A sum of squares for spinless fermions on a graph of seven sites and eight bonds

The c are fermion operators, and n = c†c. There are N particles. Enclose the lowest eigenvalue E₀ of
  (a) H = n₁n₂ + n₂n₃ + n₂n₄ + n₃n₅ + n₃n₆ + n₄n₅ + n₄n₆ + n₆n₇ − (c†₁c₂ + c†₂c₃ + c†₂c₄ + c†₃c₅ + c†₃c₆ + c†₄c₅ + c†₄c₆ + c†₆c₇ + h.c.); N = 2
  (b) H = 4n₁n₂ + 4n₂n₃ + 4n₂n₄ − n₃n₅ + 4n₃n₆ − n₄n₅ + 4n₄n₆ + 4n₆n₇ − (3c†₁c₂ + c†₂c₃ + c†₂c₄ + c†₃c₅ + c†₃c₆ + c†₄c₅ + c†₄c₆ + 3c†₆c₇ + h.c.); N = 4

Bounds are rounded outwards (lower ones down, upper ones up). Unless stated otherwise, percentages come from the rounded numbers as printed.

(a) The aim is to write the energy as a constant plus squares A†A, whose means cannot be negative. H is unchanged by complex conjugation and the site permutations (3 4) and (1 7)(2 6). Average the ground state over the group that these generate, and write ≃ between operators that then have equal means. Then H ≃ −4c†₁c₂ − 8c†₂c₃ − 4c†₃c₅ + 2n₁n₂ + 4n₂n₃ + 2n₃n₅. Take
  A₁ = 4c₁ − 3c₃ − 3c₄ + 5c₅ + 2c₇
    A₁†A₁ = 16n₁ + 9n₃ + 9n₄ + 25n₅ + 4n₇ − (12c†₁c₃ + 12c†₁c₄ − 20c†₁c₅ − 8c†₁c₇ − 9c†₃c₄ + 15c†₃c₅ + 6c†₃c₇ + 15c†₄c₅ + 6c†₄c₇ − 10c†₅c₇ + h.c.) ≃ 20n₁ + 18n₃ + 25n₅ − 72c†₁c₃ + 60c†₁c₅ + 16c†₁c₇ + 18c†₃c₄ − 60c†₃c₅
  A₂ = c₁ + c₂ − 9c₃ − c₄ + 3c₅ + 11c₆ − 7c₇
    A₂†A₂ = n₁ + n₂ + 81n₃ + n₄ + 9n₅ + 121n₆ + 49n₇ + (c†₁c₂ − 9c†₁c₃ − c†₁c₄ + 3c†₁c₅ + 11c†₁c₆ − 7c†₁c₇ − 9c†₂c₃ − c†₂c₄ + 3c†₂c₅ + 11c†₂c₆ − 7c†₂c₇ + 9c†₃c₄ − 27c†₃c₅ − 99c†₃c₆ + 63c†₃c₇ − 3c†₄c₅ − 11c†₄c₆ + 7c†₄c₇ + 33c†₅c₆ − 21c†₅c₇ − 77c†₆c₇ + h.c.) ≃ 50n₁ + 122n₂ + 82n₃ + 9n₅ − 152c†₁c₂ + 120c†₁c₃ − 36c†₁c₅ + 8c†₁c₆ − 14c†₁c₇ − 240c†₂c₃ + 72c†₂c₅ + 22c†₂c₆ + 18c†₃c₄ − 60c†₃c₅
  A₃ = 2c†₁ + 5c†₂ + 3c†₃ + 3c†₄ + 3c†₅ + c†₆
    A₃†A₃ = 57 − 4n₁ − 25n₂ − 9n₃ − 9n₄ − 9n₅ − n₆ − (10c†₁c₂ + 6c†₁c₃ + 6c†₁c₄ + 6c†₁c₅ + 2c†₁c₆ + 15c†₂c₃ + 15c†₂c₄ + 15c†₂c₅ + 5c†₂c₆ + 9c†₃c₄ + 9c†₃c₅ + 3c†₃c₆ + 9c†₄c₅ + 3c†₄c₆ + 3c†₅c₆ + h.c.) ≃ 57 − 4n₁ − 26n₂ − 18n₃ − 9n₅ − 20c†₁c₂ − 24c†₁c₃ − 12c†₁c₅ − 4c†₁c₆ − 72c†₂c₃ − 36c†₂c₅ − 10c†₂c₆ − 18c†₃c₄ − 36c†₃c₅
  (Σn − 2) ≃ −2 + 2n₁ + 2n₂ + 2n₃ + n₅, whose mean is 0
Let W = A₁†A₁ + A₂†A₂ + 2A₃†A₃ − 32(Σn − 2), and compare it with the energy term by term:
operator | coefficient in W | in 48H
c†₁c₂ | −152 + 2·(−20) = −192 | −192
c†₂c₃ | −240 + 2·(−72) = −384 | −384
c†₃c₅ | −60 − 60 + 2·(−36) = −192 | −192
n₁n₂ | 0 | 96
n₂n₃ | 0 | 192
n₃n₅ | 0 | 96
n₁ | 20 + 50 + 2·(−4) − 32·2 = −2 | 0
c†₁c₃ | −72 + 120 + 2·(−24) = 0 | 0
c†₁c₅ | 60 − 36 + 2·(−12) = 0 | 0
c†₁c₇ | 16 − 14 = 2 | 0
n₃ | 18 + 82 + 2·(−18) − 32·2 = 0 | 0
c†₃c₄ | 18 + 18 + 2·(−18) = 0 | 0
n₅ | 25 + 9 + 2·(−9) − 32 = −16 | 0
c†₁c₆ | 8 + 2·(−4) = 0 | 0
n₂ | 122 + 2·(−26) − 32·2 = 6 | 0
c†₂c₅ | 72 + 2·(−36) = 0 | 0
c†₂c₆ | 22 + 2·(−10) = 2 | 0
1 | 2·57 − 32·(−2) = 178 | 0
So 48H ≃ W − 178 + 2n₁ − 6n₂ + 16n₅ − 2c†₁c₇ − 2c†₂c₆ + 96n₁n₂ + 192n₂n₃ + 96n₃n₅. As ⟨W⟩ ≥ 0 and products of n's have means in [0, 1] and the other terms in [−½, ½], E₀ ≥ (−178 − 6 − 1 − 1)/48 = −31/8 = −3.875.

For an upper bound, fill the orthogonal orbitals (−1, −1, 0, 0, 0, 1, 1) and (1, 2, 2, 2, 2, 2, 1). Then γᵢⱼ = ⟨c†ᵢcⱼ⟩ is the sum of vᵢvⱼ/|v|² over the orbitals v, so γ₁₁ = γ₇₇ = 13/44, γ₂₂ = γ₆₆ = 19/44, γ₃₃ = γ₄₄ = γ₅₅ = γ₂₃ = γ₂₄ = γ₃₅ = γ₃₆ = γ₄₅ = γ₄₆ = 2/11, γ₁₂ = γ₆₇ = 15/44. By Wick's theorem, ⟨nᵢnⱼ⟩ = γᵢᵢγⱼⱼ − γᵢⱼ², so ⟨n₁n₂⟩ = ⟨n₆n₇⟩ = 1/88, ⟨n₂n₃⟩ = ⟨n₂n₄⟩ = ⟨n₃n₆⟩ = ⟨n₄n₆⟩ = 1/22, ⟨n₃n₅⟩ = ⟨n₄n₅⟩ = 0. This gives −4·(15/44) − 12·(2/11) = −39/11 from the hopping and 2·(1/88) + 4·(1/22) = 9/44 from the interaction. So ⟨H⟩ = −147/44 ≤ −3.3409.

Hence −3.875 ≤ E₀ ≤ −3.3409, a gap of 15% of the energy that the trial state gains by hopping (3.545). Numerically (uncertified) E₀ ≈ −3.3748, so the lower bound has 94% of the slack. Of the unrounded lower bound's slack in the ground state, in shares rounded to add up, the squares in turn hold 6%, 4%, 18%, and the leftover terms 72%.

(b) Average as before. Then H ≃ −12c†₁c₂ − 8c†₂c₃ − 4c†₃c₅ + 8n₁n₂ + 16n₂n₃ − 2n₃n₅. Take
  A₁ = 6c†₄ + 7c†₅ + 4n₄c†₅
    A₁†A₁ = 85 + 36n₄ − 49n₅ − 72n₄n₅ − (66c†₄c₅ + h.c.) ≃ 85 + 36n₃ − 49n₅ − 132c†₃c₅ − 72n₃n₅
  A₂ = c†₄ + 7c†₆ + 6c†₇ − 4n₄c†₆ + 4n₆c†₃
    A₂†A₂ = 86 − 41n₄ − 33n₆ − 36n₇ − 16n₃n₆ + 40n₄n₆ − (28c†₃c₆ + 3c†₄c₆ + 6c†₄c₇ + 42c†₆c₇ − 16n₄c†₃c₆ − 24n₄c†₆c₇ + 4n₆c†₃c₄ + 24n₆c†₃c₇ + h.c.) ≃ 86 − 36n₁ − 33n₂ − 41n₃ − 84c†₁c₂ − 12c†₁c₃ − 62c†₂c₃ + 24n₂n₃ − 48n₂c†₁c₃ − 8n₂c†₃c₄ + 48n₃c†₁c₂ + 32n₃c†₂c₄
  A₃ = 2n₆ − 2c†₆c₄ − 3c†₆c₇ + 8n₃n₆
    A₃†A₃ = 4n₄ + 4n₆ + 9n₇ + 96n₃n₆ − 4n₄n₆ − 9n₆n₇ − (4c†₄c₆ − 6c†₄c₇ + 6c†₆c₇ + 16n₃c†₄c₆ + 24n₃c†₆c₇ + 6n₆c†₄c₇ + h.c.) ≃ 9n₁ + 4n₂ + 4n₃ − 12c†₁c₂ + 12c†₁c₃ − 8c†₂c₃ − 9n₁n₂ + 92n₂n₃ − 12n₂c†₁c₃ − 48n₃c†₁c₂ − 32n₃c†₂c₄
  A₄ = c₆c₃ + 2c₆c₄ − 5c₇c₆ (a D condition, as squares of pairs cc are called)
    A₄†A₄ = n₃n₆ + 4n₄n₆ + 25n₆n₇ + (2n₆c†₃c₄ + 5n₆c†₃c₇ + 10n₆c†₄c₇ + h.c.) ≃ 25n₁n₂ + 5n₂n₃ + 30n₂c†₁c₃ + 4n₂c†₃c₄
  (Σn − 4) ≃ −4 + 2n₁ + 2n₂ + 2n₃ + n₅, whose mean is 0
Let W = A₁†A₁ + 4A₂†A₂ + 4A₃†A₃ + 8A₄†A₄ + 56(Σn − 4):
operator | in W | in 36H
c†₁c₂ | 4·(−84) + 4·(−12) = −384 | −432
c†₂c₃ | 4·(−62) + 4·(−8) = −280 | −288
c†₃c₅ | −132 | −144
n₁n₂ | 4·(−9) + 8·25 = 164 | 288
n₂n₃ | 4·24 + 4·92 + 8·5 = 504 | 576
n₃n₅ | −72 | −72
n₃ | 36 + 4·(−41) + 4·4 + 56·2 = 0 | 0
n₅ | −49 + 56 = 7 | 0
c†₁c₃ | 4·(−12) + 4·12 = 0 | 0
n₂c†₃c₄ | 4·(−8) + 8·4 = 0 | 0
n₂ | 4·(−33) + 4·4 + 56·2 = −4 | 0
n₁ | 4·(−36) + 4·9 + 56·2 = 4 | 0
n₂c†₁c₃ | 4·(−48) + 4·(−12) + 8·30 = 0 | 0
n₃c†₁c₂ | 4·48 + 4·(−48) = 0 | 0
n₃c†₂c₄ | 4·32 + 4·(−32) = 0 | 0
1 | 85 + 4·86 + 56·(−4) = 205 | 0
So 36H ≃ W − 205 − 4n₁ + 4n₂ − 7n₅ − 48c†₁c₂ − 8c†₂c₃ − 12c†₃c₅ + 124n₁n₂ + 72n₂n₃. Thus E₀ ≥ (−205 − 4 − 7 − 24 − 4 − 6)/36 = −125/18 ≥ −6.9445.

For an upper bound, take the product (unnormalized; a ket lists its sites' occupations, and its own creation operators stand in the order of those sites):
  5|10110⟩ + 7|10101⟩ − 7|10011⟩ + 2|01110⟩ + 4|01101⟩ − 4|01011⟩ − 4|00111⟩ on sites 1, 2, 3, 4 and 5, with ⟨c†₁c₂⟩ = 66/175, ⟨c†₂c₃⟩ = ⟨c†₂c₄⟩ = 16/175, ⟨c†₃c₅⟩ = ⟨c†₄c₅⟩ = 43/175, ⟨n₁n₂⟩ = 0, ⟨n₂n₃⟩ = ⟨n₂n₄⟩ = 4/35, ⟨n₃n₅⟩ = ⟨n₄n₅⟩ = 81/175, ⟨n₃⟩ = ⟨n₄⟩ = 22/35
  |10⟩ + 2|01⟩ on sites 6 and 7, with ⟨c†₆c₇⟩ = 2/5, ⟨n₆⟩ = 1/5, ⟨n₆n₇⟩ = 0
The blocks are created one after another. Between two of them, hopping has mean 0, and densities are independent. This gives −6·(66/175) − 4·(16/175) − 4·(43/175) − 6·(2/5) = −1052/175 from the hopping and 8·(4/35) − 2·(81/175) + 8·(22/35)·(1/5) = 174/175 from the interaction. So ⟨H⟩ = −878/175 ≤ −5.0171.

Hence −6.9445 ≤ E₀ ≤ −5.0171, a gap of 32% of the energy that the trial state gains by hopping (6.011). Numerically E₀ ≈ −5.2795, so the lower bound has 86% of the slack. The squares hold 3%, 34%, 21%, 2%, and the leftover terms 40%.